Using the spin of an open shell in a 2-RDM bound: 5 electrons in 6 orbitals of Si₃⁺ as a chain with spacing 2.30 Å and an angle of 135°

Si₃⁺, as a chain with spacing 2.30 Å and an angle of 135°. We keep 5 electrons in 6 localized ROHF/6-31G orbitals of the doublet, and freeze the other 36. Filled in the mean field: 1 = s(Si3), 2 = σ(Si2–Si3). Half filled: 3 = π(Si1–Si2–Si3). Empty: 4 = π*(Si1–Si2), 5 = π*(Si2–Si3), 6 = σ*(Si2–Si3).

H = Σ h_pq E_pq + ½ Σ (pq|rs)(E_pq E_rs − δ_qr E_ps), where E_pq = a_p†a_q + b_p†b_q, and a and b annihilate up and down electrons. Our bounds are for this finite model, defined by these rounded integrals, with h_pq = h_qp, (pq|rs) = (qp|rs) = (rs|pq) and all others zero. Repulsion integrals under 5 were replaced by their mean field. All energies are in millihartree.
h11 = −1860, h22 = −1863, h33 = −1410, h44 = −1004, h55 = −1525, h66 = −1400, h12 = −176, h16 = 90, h26 = 85, h34 = 154, h35 = 123, h45 = −34
(11|11) = 442, (11|22) = 273, (11|33) = 198, (11|44) = 127, (11|55) = 344, (11|66) = 312, (22|22) = 395, (22|33) = 277, (22|44) = 203, (22|55) = 281, (22|66) = 345, (33|33) = 277, (33|44) = 231, (33|55) = 231, (33|66) = 258, (44|44) = 327, (44|55) = 155, (44|66) = 179, (55|55) = 327, (55|66) = 294, (66|66) = 341
(12|12) = 19, (13|13) = 11, (15|15) = 67, (16|16) = 44, (23|23) = 21, (24|24) = 7, (25|25) = 10, (26|26) = 69, (34|34) = 51, (35|35) = 51, (36|36) = 11, (45|45) = 8, (56|56) = 18
(11|16) = 24, (11|26) = −75, (11|34) = −33, (11|35) = −75, (11|45) = 8, (22|12) = 32, (22|16) = −48, (22|26) = 9, (22|34) = −49, (22|45) = −11, (33|12) = 10, (33|16) = −29, (33|26) = 34, (33|34) = −34, (33|35) = 34, (33|45) = −17, (44|16) = −19, (44|26) = 33, (44|34) = 47, (44|35) = 41, (55|12) = 17, (55|16) = −13, (55|26) = −38, (55|34) = −41, (55|35) = −47, (66|12) = 19, (66|16) = −26, (66|26) = −8, (66|34) = −50, (66|35) = −14, (66|45) = −10
(12|16) = −24, (12|26) = −11, (12|34) = −5, (12|35) = −7, (13|15) = −26, (13|25) = −6, (13|56) = 5, (15|23) = −14, (15|24) = 6, (15|25) = 10, (15|56) = −13, (16|26) = −6, (16|34) = 8, (16|35) = −6, (23|24) = −10, (23|36) = 7, (23|46) = −6, (23|56) = 15, (24|56) = −6, (25|36) = 7, (25|56) = −8, (26|34) = −8, (26|35) = 45, (26|45) = −14, (34|45) = 14, (35|45) = −14, (36|46) = −6

How cheaply can we narrow the window on the energy E of the lowest doublet, and how much comes from its spin alone? The variational 2-RDM (two-electron reduced density matrix) lower bound, or bootstrap, is a semidefinite program. Its unknowns are the one- and two-body moments (expectation values), and it minimizes ⟨H⟩ under conditions that the true state meets. The moments that it finds, the minimizer, need not be those of any state. They can be taken real, and averaged over spin rotations and the changes of orbitals' signs that leave H unchanged. For an open shell, averaging over rotations makes the program smaller but the bound weaker. We start with the sum rules ⟨N⟩ = 5, ⟨E_pq N⟩ = 5⟨E_pq⟩ and ⟨S²⟩ = ¾, and with ⟨O†O⟩ ≥ 0 for every O that removes two electrons (the P condition), adds two (Q) or moves one (G). Our plan from the start is to take the state with Sz = S in place of the average over rotations. In the first step we compare that with some cheap conditions, and then we set a target for the gap. At each later step we try further conditions, going on to larger ones, up to a limit, if none gains much. We shortlist them by their results, and from that list keep the cheapest that meets the target, or else the cheapest that gains at least half as much as the best.

For orbital 1, say, α1 = a1†a1, β1 = b1†b1, α1′ = 1 − α1, n1 = E11, m1 = 2 − n1, S1 is its spin, and s1 and d1 project on single and double occupation. A configuration lists the number of electrons in each orbital. The upper bound comes from a truncated configuration-interaction (CI) trial state, here CISD (up to two electrons moved from 221000), at −6069.27. Its main configurations, with their weights rounded down, are 221000 96.6%, 021020 1.2%, 210011 0.73%, 201002 0.47%, 022010 0.26%, 021002 0.14%. We build several such states with the help of full CI, which is affordable here, and pick one with a small error. Full CI also guides the search, by showing how much is left to gain. Numbers are computed in floating point unless they are called proved. Proved bounds are rounded outwards. Unproved energies and gains can be off by 1 in their last digit, as we round them so that they add up. Working uses the printed numbers, an expectation value given without working uses the unrounded moments, and a 0 may be a small number rounded.

Step 1. P, Q and G give −6077.79, which leaves a gap of 8.52. We show a few of the moments, rounded, in units of 10⁻⁴. We mostly pick ones that differ a lot from the trial state's, or that a test below depends on.
moment | meaning | trial state | minimizer
d6 | σ*(Si2–Si3) doubly occupied | 69 | 132
m1 | holes in s(Si3) | 356 | 763
m2 | holes in σ(Si2–Si3) | 201 | 506
m1n6 | holes in s(Si3) times electrons in σ*(Si2–Si3) | 84 | 506
m2n6 | holes in σ(Si2–Si3) times electrons in σ*(Si2–Si3) | 282 | 550
S2·S6 | spin correlation of σ(Si2–Si3) and σ*(Si2–Si3) | −52 | −86
E21 | an electron from s(Si3) to σ(Si2–Si3) | 75 | 302
Against the trial state, the minimizer changes the terms of H that move no electrons by +22.5. Among the others, it saves most on moving an electron from s(Si3) to σ(Si2–Si3) (−5.8), then an electron from π(Si1–Si2–Si3) to π*(Si2–Si3) (−5.6), then two electrons from σ(Si2–Si3) and π(Si1–Si2–Si3) to π*(Si2–Si3) and σ*(Si2–Si3) (−5.1).

In this step we search separately for inequalities that involve the total spin, and reserve up to two numbered tests for them, even if other kinds of test promise more. To find the other numbered tests, we scan thousands of simple inequalities and equations at the minimizer, and pick a few that it breaks, favouring short ones with a large estimated gain.

(1) While σ*(Si2–Si3) holds one electron, the other orbitals have spin 0 or 1, to make ½ in all. Then S6·S = ½(S² + S6² − (S − S6)²) is ¾ or −¼. So S6·S ≥ −¼ s6.
⟨S6·S⟩ = ⟨¾ s6 + S1·S6 + S2·S6 + S3·S6 + S4·S6 + S5·S6⟩ = ¾(75) + (−26) + (−86) + (−1) + 5 + (−27) ≈ −79
⟨¼ s6 + S6·S⟩ = ¼(75) + (−79) ≈ −60, which is impossible. The trial state gives 17.

(2) X = α1′ + β2′ − β6 takes integer values, so X(X − 1) ≥ 0.
⟨½X(X − 1)⟩ = ⟨β6 + α1′β2′ − α1′β6 − β2′β6⟩ = 170 + 75 − 118 − 166 = −39, which is impossible. The trial state gives 14.2.

(3) W = 2 S2·S6 + S5·S6 vanishes unless σ*(Si2–Si3) has an unpaired electron. If only orbital 2 has one too, W ≥ −3/2, and if only 5 has, W ≥ −¾. If both have, W is ¾ in the quartet and −¾ ± ½√3 in the doublets. So, rounding down, W ≥ −(13/8) s6.
⟨(13/8) s6 + 2 S2·S6 + S5·S6⟩ = (13/8)(75) + 2(−86) + (−27) ≈ −77, which is impossible. The trial state gives 32.

Erdahl's T1 condition is ⟨O†O + OO†⟩ ≥ 0 for any sum O of products of three annihilators. The three-body terms cancel. T2 is like T1, but for products of a creator followed by two annihilators. Braces limit O to some orbitals. Three sets in braces give the orbitals for each of O's three factors. Doublet or quartet limits O to that spin. We can ask that a few orbitals have a positive reduced density matrix, with only the electron numbers and spins that the other orbitals can complete. Its higher moments are new unknowns, shared with any other condition on those orbitals.
A condition's cost is its number of Lagrange multipliers: one for an equation or inequality, and r(r + 1)/2 for each spin block with r rows, which makes 2034 for P, Q and G. Its least eigenvalue is that of its matrix at the current minimizer, in the moments' units, with a row for each distinct product of operators. Its gain is the rise in the bound when we add it and solve again. A density matrix has a row for each allowed state. Higher moments are chosen to make the least eigenvalue as large as possible, even where kept conditions share them.
Instead of averaging over rotations, we can take the member |ψ⟩ of the multiplet with Sz = S. Its up and down moments are then separate unknowns, the sum rules say that N↑ − 3, N↓ − 2 and S₊ = Σ a_p†b_p annihilate it, and each block has one change in Sz instead of one spin.
To search for good orbitals for a type of condition, we estimate the gains of many choices, solve with up to three of the most promising, and list the best. Other candidates may just take the orbitals of a numbered test. In all we solve with 13 conditions, and list 9.
condition | cost | least eigenvalue | gain
(1) for every choice of orbitals | 6 | – | 0.09
density matrix of {2,5,6} | 104 | −6.2 | 0.96
density matrix of {1,2,6} | 104 | −6.2 | 2.48
(3) for every choice of orbitals | 120 | – | 0.25
T1 on {1,2,5,6} | 220 | −64 | 1.06
doublet T1 on {1,2,5}{3,5,6}{1,3,5,6} | 561 | −146 | 3.42
density matrices of {1,3,5,6} and {2,3,5,6} | 1692 | −3.7 | 4.10
T2 on {1,2,5,6}†{2,3,5}{2,3,6} | 1896 | −97 | 1.97
P, Q and G for Sz = S | 5772 | – | 4.26
Taking Sz = S gains most in this table, but we put a low cap on the others' cost. Adding all of T1 instead would gain 5.43 at a cost of 2695. As planned, we take Sz = S from now on, and the gap falls to 4.26. We set a target of 1.5.

Step 2.
moment | meaning | trial state | minimizer
m1m2 | holes in s(Si3) times holes in σ(Si2–Si3) | 14 | 308
m1n6 | holes in s(Si3) times electrons in σ*(Si2–Si3) | 84 | 344
α1 − β1 | spin density of s(Si3) | −1 | 78
α3 − β3 | spin density of π(Si1–Si2–Si3) | 9862 | 9613
E53 | an electron from π(Si1–Si2–Si3) to π*(Si2–Si3) | −370 | −409

The negative eigenvalues of the whole T1 matrix, over spin orbitals, add up to −1588 in those units, with most weight on products of the orbitals 156 (14%), 236 (7%), 234 (6%) and 135 (6%). Those of T2 add up to −7507, led by 2†15 (4%), 6†26 (3%), 1†26 (3%) and 5†26 (3%).

(4) In a doublet, the spins of π(Si1–Si2–Si3) and π*(Si1–Si2) are correlated equally along every axis, since 3 S3z S4z − S3·S4 has spin 2, which can't couple ½ to ½.
⟨3 S3z S4z − S3·S4⟩ = ⟨½ α3α4 − ½ β3α4 − ½ α3β4 + a3†b4†b3a4 + ½ β3β4⟩ = ½(7) − ½(19) − ½(3) + 2 + ½(0) = −5.5, which is impossible.

(5) This tests the amplitude for moving two electrons from σ(Si2–Si3) and π(Si1–Si2–Si3) to π*(Si2–Si3) and σ*(Si2–Si3) with the T1 operators u = a1a5b6 and v = a1b2a3, writing (u,v) for ⟨u†v + vu†⟩.
(u,u) = ⟨α1α5β6 + α1′α5′β6′⟩ = ⟨α1′ − α1′α5 − α1′β6 + α5β6⟩ = 229 − 209 − 88 + 77 = 9
(v,v) = ⟨α1β2α3 + α1′β2′α3′⟩ = ⟨α3 + α1′β2′ − α1′α3 − β2′α3⟩ = 9806 + 89 − 154 − 125 = 9616
(u,v) = ⟨−a5†b6†b2a3⟩ = 779
For O = 13u − v, (O,O) = 169(9) + 9616 − 26(779) = −9117, which is impossible. The trial state gives 1613. Mixing in 9117/10730 ≈ 85% of the trial state would repair it, so alone it can close at most that much of the gap.

Spin-resolved P, Q and G count only the part of O|ψ⟩ whose spin equals its Sz = M ≥ 0. With O′ = [S₊, O] and O″ = [S₊, O′], its squared norm is ⟨O†O⟩ − ⟨O′†O′⟩/(2M + 2) + ⟨O″†O″⟩/(2(2M + 2)(2M + 3)). The quadrupole sum rules say that all two-body operators of spin 2 have zero expectation in a doublet.
We solve with 15 conditions, and list 11.
condition | cost | least eigenvalue | gain
(5) alone | 1 | – | 0.16
quadrupole sum rules | 120 | – | 0.29
T1 on {1}{2,5}{3,6} | 176 | −59 | 0.30
density matrix of {1,2,6} | 218 | – | 1.24
T2 on {1,2,6}†{6}{3,5} | 384 | −38 | 0.42
T1 on {1,2}{2,5}{3,6} | 462 | −64 | 0.57
spin-resolved P | 786 | −26 | 0.13
spin-resolved Q | 786 | −8.7 | 0.05
density matrices of {1,2,5}, {1,2,6}, {2,3,6} and {2,5,6} | 872 | – | 1.69
T2 on {1,2,6} | 1422 | −38 | 0.37
spin-resolved G | 3294 | −21 | 0.37
We keep the density matrix of {1,2,6}, and the gap falls to 3.02.

Step 3.
moment | meaning | trial state | minimizer
m1m2 | holes in s(Si3) times holes in σ(Si2–Si3) | 14 | 246
m2n4 | holes in σ(Si2–Si3) times electrons in π*(Si1–Si2) | 12 | 132
α3 − β3 | spin density of π(Si1–Si2–Si3) | 9862 | 9721
α4 − β4 | spin density of π*(Si1–Si2) | 9 | 77
E61E43 | electrons from s(Si3) to σ*(Si2–Si3) and from π(Si1–Si2–Si3) to π*(Si1–Si2) | −216 | −857

The negative eigenvalues of T1 add up to −1287, led by 156 (15%), 234 (7%), 236 (7%) and 116 (6%). Those of T2 add up to −6375, led by 1†35 (3%), 5†16 (3%), 2†15 (3%) and 6†24 (3%).

(6) This tests the amplitude for moving two electrons from σ(Si2–Si3) and π(Si1–Si2–Si3) to π*(Si2–Si3) and σ*(Si2–Si3) with the T1 operators u = b2a3a4, v = b1a3a5 and w = a4a5b6.
(u,u) = ⟨β2α3α4 + β2′α3′α4′⟩ = ⟨β2′ − β2′α3 − β2′α4 + α3α4⟩ = 189 − 105 − 67 + 4 = 21
(v,v) = ⟨β1α3α5 + β1′α3′α5′⟩ = ⟨β1′ − β1′α3 − β1′α5 + α3α5⟩ = 246 − 150 − 197 + 118 = 17
(w,w) = ⟨α4α5β6 + α4′α5′β6′⟩ = ⟨1 − α4 − α5 − β6 + α4α5 + α4β6 + α5β6⟩ = 10000 − 85 − 256 − 144 + 58 + 70 + 70 = 9713
(u,v) = ⟨a5†b1†b2a4⟩ = −3
(u,w) = ⟨−a5†b6†b2a3⟩ = 727
(v,w) = ⟨a4†b6†b1a3⟩ = −464
For O = 10u − 7v − w, (O,O) = 100(21) + 49(17) + 9713 − 140(−3) − 20(727) + 14(−464) = −7970, which is impossible. The trial state gives 1913. So alone it can close at most 7970/9883 ≈ 81% of the gap.

(7) X = β3 + β4 + α6 − α2′ takes integer values, so X(X − 1) ≥ 0.
⟨½X(X − 1)⟩ = ⟨α2′ − α2′β3 − α2′β4 − α2′α6 + β3β4 + β3α6 + β4α6⟩ = 118 − 45 − 4 − 110 + 1 + 19 + 3 = −18, which is impossible. The trial state gives 7.1. So alone it can close at most 18/25.1 ≈ 72% of the gap.

T2′ extends T2 by letting each of its two squares add its own single annihilators, on any of the same orbitals, to O.
We solve with 17 conditions, and list 12. From a long list like this one we also drop some at random, but never the best of all.
condition | cost | least eigenvalue | gain
(7) alone | 1 | – | 0.03
(6) alone | 1 | – | 0.21
quadrupole sum rules | 120 | – | 0.36
T1 on {1}{2,5,6}{3,5,6} | 462 | −62 | 0.61
spin-resolved P | 786 | −13 | 0.05
spin-resolved Q | 786 | −19 | 0.06
density matrices of {1,2,5}, {1,3,5}, {2,4,6} and {3,4,5} | 872 | – | 0.59
density matrices of {1,2,5}, {1,2,6}, {2,3,6} and {2,5,6} | 872 | – | 0.45
T1 on {3,6}{4,5}{1,2,4} | 1166 | −65 | 0.43
T2′ on {2,6}†{3,5}{4,6} | 1262 | −40 | 0.18
T2 on {1,3,5} | 1422 | −45 | 0.15
spin-resolved G | 3294 | −28 | 0.28
We keep the quadrupole sum rules, and the gap falls to 2.66.

Step 4.
moment | meaning | trial state | minimizer
m1m2 | holes in s(Si3) times holes in σ(Si2–Si3) | 14 | 229
m1n6 | holes in s(Si3) times electrons in σ*(Si2–Si3) | 84 | 314
α3 − β3 | spin density of π(Si1–Si2–Si3) | 9862 | 9744
α4 − β4 | spin density of π*(Si1–Si2) | 9 | 71
E62E53 | electrons from σ(Si2–Si3) to σ*(Si2–Si3) and from π(Si1–Si2–Si3) to π*(Si2–Si3) | −1166 | −1312
Against the trial state, the minimizer changes the terms of H that move no electrons by +6.06. Among the others, it saves most on moving two electrons from σ(Si2–Si3) and π(Si1–Si2–Si3) to π*(Si2–Si3) and σ*(Si2–Si3) (−1.42), then an electron from π(Si1–Si2–Si3) to π*(Si2–Si3) (−1.28), then two electrons from s(Si3) and π(Si1–Si2–Si3) to π*(Si1–Si2) and σ*(Si2–Si3) (−1.06).

The negative eigenvalues of T1 add up to −1113, led by 156 (15%), 234 (7%), 116 (6%) and 135 (5%). Those of T2 add up to −5513, led by 1†35 (4%), 5†16 (4%), 2†15 (3%) and 6†24 (3%).

(8) This tests the amplitude for moving two electrons from σ(Si2–Si3) and π(Si1–Si2–Si3) to π*(Si2–Si3) and σ*(Si2–Si3) with the T1 operators u = a1a5b6, v = a1a3b6, w = a1b5a6 and x = a1b2a3.
(u,u) = ⟨α1α5β6 + α1′α5′β6′⟩ = ⟨α1′ − α1′α5 − α1′β6 + α5β6⟩ = 203 − 184 − 84 + 81 = 16
(v,v) = ⟨α1α3β6 + α1′α3′β6′⟩ = ⟨α1′ − α1′α3 − α1′β6 + α3β6⟩ = 203 − 125 − 84 + 62 = 56
(w,w) = ⟨α1β5α6 + α1′β5′α6′⟩ = ⟨α1′ − α1′β5 − α1′α6 + β5α6⟩ = 203 − 145 − 74 + 34 = 18
(x,x) = ⟨α1β2α3 + α1′β2′α3′⟩ = ⟨α3 + α1′β2′ − α1′α3 − β2′α3⟩ = 9851 + 76 − 125 − 97 = 9705
(u,v) = ⟨−a5†a3α1′ + a5†a3β6⟩ = −(−15) + 4 = 19
(u,w) = ⟨−a5†b6†b5a6⟩ = −4
(u,x) = ⟨−a5†b6†b2a3⟩ = 757
(v,w) = ⟨−a6†b5†b6a3⟩ = −5
(v,x) = ⟨b6†b2α1′ − b6†b2α3⟩ = −11 − (−86) = 75
(w,x) = ⟨a6†b5†b2a3⟩ = −227
For O = 12u − 2v − 2w − x, (O,O) = 144(16) + 4(56) + 4(18) + 9705 − 48(19) − 48(−4) − 24(757) + 8(−5) + 4(75) + 4(−227) = −7231, which is impossible. The trial state gives 1907. So alone it can close at most 7231/9138 ≈ 79% of the gap.

We solve with 14 conditions, and list 10.
condition | cost | least eigenvalue | gain
(8) alone | 1 | – | 0.27
(8) with any coefficients | 10 | −48 | 0.27
T2′ on {3,5}†{1}{3,5} | 362 | −8.0 | 0.02
T2 on {3,5}†{1}{3,4,5} | 384 | −8.8 | 0.02
spin-resolved P | 786 | −6.3 | 0.05
spin-resolved Q | 786 | −4.2 | 0.03
density matrices of {1,2,5}, {1,3,5}, {1,4,5} and {2,4,6} | 872 | – | 0.49
T1 on {1,6}{1,2,6}{3,4,5} | 1212 | −64 | 1.13
T2 on {1,3,5} | 1422 | −44 | 0.11
spin-resolved G | 3294 | −17 | 0.32
We keep T1 on {1,6}{1,2,6}{3,4,5}, and the gap falls to 1.53.

Step 5.
moment | meaning | trial state | minimizer
n5 | electrons in π*(Si2–Si3) | 375 | 438
m1m2 | holes in s(Si3) times holes in σ(Si2–Si3) | 14 | 109
α1 − β1 | spin density of s(Si3) | −1 | 21
α3 − β3 | spin density of π(Si1–Si2–Si3) | 9862 | 9779
E53 | an electron from π(Si1–Si2–Si3) to π*(Si2–Si3) | −370 | −351

The negative eigenvalues of T1 add up to −250, led by 355 (12%), 155 (8%), 135 (8%) and 114 (6%). Those of T2 add up to −1301, led by 1†35 (6%), 5†14 (4%), 5†16 (4%) and 5†26 (3%).

(9) This tests the amplitude for moving a pair from s(Si3) to π*(Si2–Si3) with the T1 operators u = a3a5b5, v = a1b1a3, w = a1a4b6 and x = b1a4a6.
(u,u) = ⟨α3α5β5 + α3′α5′β5′⟩ = ⟨1 − α3 − α5 − β5 + α3α5 + α3β5 + α5β5⟩ = 115
(v,v) = ⟨α1β1α3 + α1′β1′α3′⟩ = ⟨α3 + α1′β1′ − α1′α3 − β1′α3⟩ = 9704
(w,w) = ⟨α1α4β6 + α1′α4′β6′⟩ = ⟨α1′ − α1′α4 − α1′β6 + α4β6⟩ = 145
(x,x) = ⟨β1α4α6 + β1′α4′α6′⟩ = ⟨β1′ − β1′α4 − β1′α6 + α4α6⟩ = 159
(u,v) = ⟨a5†b5†b1a1⟩ = −1126
(u,w) = 0
(u,x) = 0
(v,w) = ⟨−a4†b6†b1a3⟩ = 253
(v,x) = ⟨−a4†a6†a3a1⟩ = −218
(w,x) = ⟨−a1†b6†b1a6⟩ = −5
For O = 8u + v − w + x, (O,O) = 64(115) + 9704 + 145 + 159 + 16(−1126) − 16(0) + 16(0) − 2(253) + 2(−218) − 2(−5) = −1580, which is impossible. The trial state gives 812. So alone it can close at most 1580/2392 ≈ 66% of the gap.

We solve with 14 conditions, and list 11.
condition | cost | least eigenvalue | gain
(9) alone | 1 | – | 0.05
(9) with any coefficients | 10 | −24 | 0.05
T2 on {1,2} | 116 | 9.0 | 0.00
density matrix of {1,3,5} | 218 | – | 0.04
T1 on {1,3}{5,6}{1,3,5,6} | 440 | −14 | 0.08
spin-resolved Q | 786 | −2.7 | 0.01
spin-resolved P | 786 | −3.5 | 0.01
density matrices of {1,2,5}, {1,3,5}, {1,4,5} and {2,4,6} | 872 | – | 0.08
density matrices of {1,3,5}, {1,4,5}, {1,5,6} and {2,5,6} | 872 | – | 0.11
T2′ on {1,3,5}†{1,5}{3,5} | 1422 | −17 | 0.03
spin-resolved G | 3294 | −5.3 | 0.07
We keep (9) alone, and the gap falls to 1.48.

That meets the target. All three spin-resolved conditions and the quadrupole sum rules, in place of our additions, would leave 3.40. Leaving out each addition in turn would lose 0.70, 0.23, 1.10 and 0.05. For comparison, P, Q and G for Sz = S would leave 1.13 with all of T1 at a cost of 8610, or 0.53 with all of T2′ at a cost of 109632.

For the conditions that we kept, the Lagrange multipliers write H as a constant plus terms with nonnegative expectation values (a sum-of-squares certificate, too long to print). Rounding them and the trial state, checking in exact arithmetic and rounding the result outwards proves −6070.75 ≤ E ≤ −6069.26.
Evaluating the certificate in the trial state shows where the remaining gap is, rounded so as to add up: 0.15 in P, 0.20 in Q, 0.72 in G, 0.13 in the density matrix of {1,2,6}, 0.23 in T1 on {1,6}{1,2,6}{3,4,5} and 0.05 in (9). The other condition has under 0.01. Full CI gives −6069.77, so 0.50 of the gap is the trial state's own error.